HeH²⁺ in a hard spheroid

Let r₁ and r₂ be the distances from z = −1 and z = 1 on the axis. An electron is kept to r₁ + r₂ < 3, with ψ = 0 on the boundary and H = −½∇² − 1/r₁ − 2/r₂, in atomic units. Enclose E, the lowest level with L_z = 0, in the 3D continuum.

Bounds are rounded outwards (lower ones down, upper ones up), as are the least and greatest ratios before they are added. Gaps come from the printed numbers.

Removing the wall and merging the charges gives E ≥ −9/2.

With ξ, η = (r₁ ± r₂)/2 and ψ = f(ξ)g(η), 2r₁r₂(H − ε)ψ/ψ = α(ξ) + β(η), where
  αf = (1 − ξ²)f″ − 2ξf′ − (2εξ² + 6ξ)f,
  βg = (η² − 1)g″ + 2ηg′ + (2εη² − 2η)g.
For positive f and g that vanish at the wall, min α + min β ≥ 0 proves E ≥ ε, and max α + max β ≤ 0 proves E ≤ ε, since (H − ε)ψ/ψ then has one sign (Barta). Put ξ = 1 + ½t in f and η = 1 − 2t in g, with derivatives in t from now on. When a quotient's numerator and denominator are expanded in t^j(1 − t)^(n − j), it is a weighted mean of the ratios of their coefficients.

At ε = −0.5:
  αf = −(4t + t²)f″ − (4 + 2t)f′ − (5 + 2t − 0.25t²)f, and a finite α needs f″(1) = −(6/5)f′(1),
  f = (1 − t)(35 − 18t + 3t²) = 35 − 53t + 21t² − 3t³,
  α = (37 + 2t − 6.25t² − 10.5t³ + 0.75t⁴)/(35 − 18t + 3t²),
  with ratios 37/35 ≈ 1.0571, 150/122 ≈ 1.2295, 221.75/159 ≈ 1.3947, 131/92 ≈ 1.4239, 23/20 ≈ 1.1500.
  βg = −(t − t²)g″ − (1 − 2t)g′ − (3 − 8t + 4t²)g,
  g = 15 − 30t + 29t² − 17t³ + 6t⁴ − t⁵,
  β = (−15 + 34t − 60t² + 103t³ − 125t⁴ + 89t⁵ − 32t⁶ + 4t⁷)/(15 − 30t + 29t² − 17t³ + 6t⁴ − t⁵),
  with ratios −15/15 ≈ −1.0000, −71/75 ≈ −0.9467, −171/164 ≈ −1.0427, −212/203 ≈ −1.0443, −158/153 ≈ −1.0327, −73/70 ≈ −1.0429, −18/18 ≈ −1.0000, −2/2 ≈ −1.0000.
Since 1.057 − 1.045 > 0, E ≥ −0.5.

At ε = −0.3:
  αf = −(4t + t²)f″ − (4 + 2t)f′ − (5.4 + 2.4t − 0.15t²)f,
  f = (1 − t)(35 − 18t + 3t²) = 35 − 53t + 21t² − 3t³,
  α = (23 − 4.8t − 3.75t² − 9.9t³ + 0.45t⁴)/(35 − 18t + 3t²),
  with ratios 23/35 ≈ 0.6571, 87.2/122 ≈ 0.7148, 119.85/159 ≈ 0.7538, 60.2/92 ≈ 0.6543, 5/20 ≈ 0.2500.
  βg = −(t − t²)g″ − (1 − 2t)g′ − (2.6 − 6.4t + 2.4t²)g,
  g = 15 − 27t + 22t² − 10t³ + 2t⁴,
  β = (−12 + 24.2t − 44t² + 79.6t³ − 82t⁴ + 36.8t⁵ − 4.8t⁶)/(15 − 27t + 22t² − 10t³ + 2t⁴),
  with ratios −12/15 ≈ −0.8000, −47.8/63 ≈ −0.7587, −103/112 ≈ −0.9196, −94.4/108 ≈ −0.8741, −45.2/59 ≈ −0.7661, −15.4/17 ≈ −0.9059, −2.2/2 ≈ −1.1000.
Since 0.754 − 0.758 < 0, E ≤ −0.3.

Polynomials fitted to flatten α and β do better, and are checked exactly. Numerical solutions guide the fits and each ε. The ranges are taken at ε ≈ E, and gaps are relative to the free level's binding 2 for charge 2. Degree 2 gave no enclosure.
degree | range of α | range of β | lower | upper | relative gap | seconds
3 | 0.21 | 0.17 | −0.60 | −0.27 | 0.17 | 0.1
4 | 0.0022 | 0.022 | −0.399 | −0.381 | 0.0090 | 0.1
6 | 8.0e-5 | 1.9e-4 | −0.38835 | −0.38816 | 9.5e-5 | 0.1
8 | 2.6e-7 | 8.7e-7 | −0.38825434 | −0.38825359 | 3.8e-7 | 0.1
α and β approach the separation constants 0.8976 and −0.8976 (uncertified).

Varying the wall's ξ:
wall's ξ | lower | upper
1.35 | 1.3050 | 1.3051
1.5 | −0.3883 | −0.3882
1.7 | −1.4911 | −1.4910
1.9 | −2.0041 | −2.0040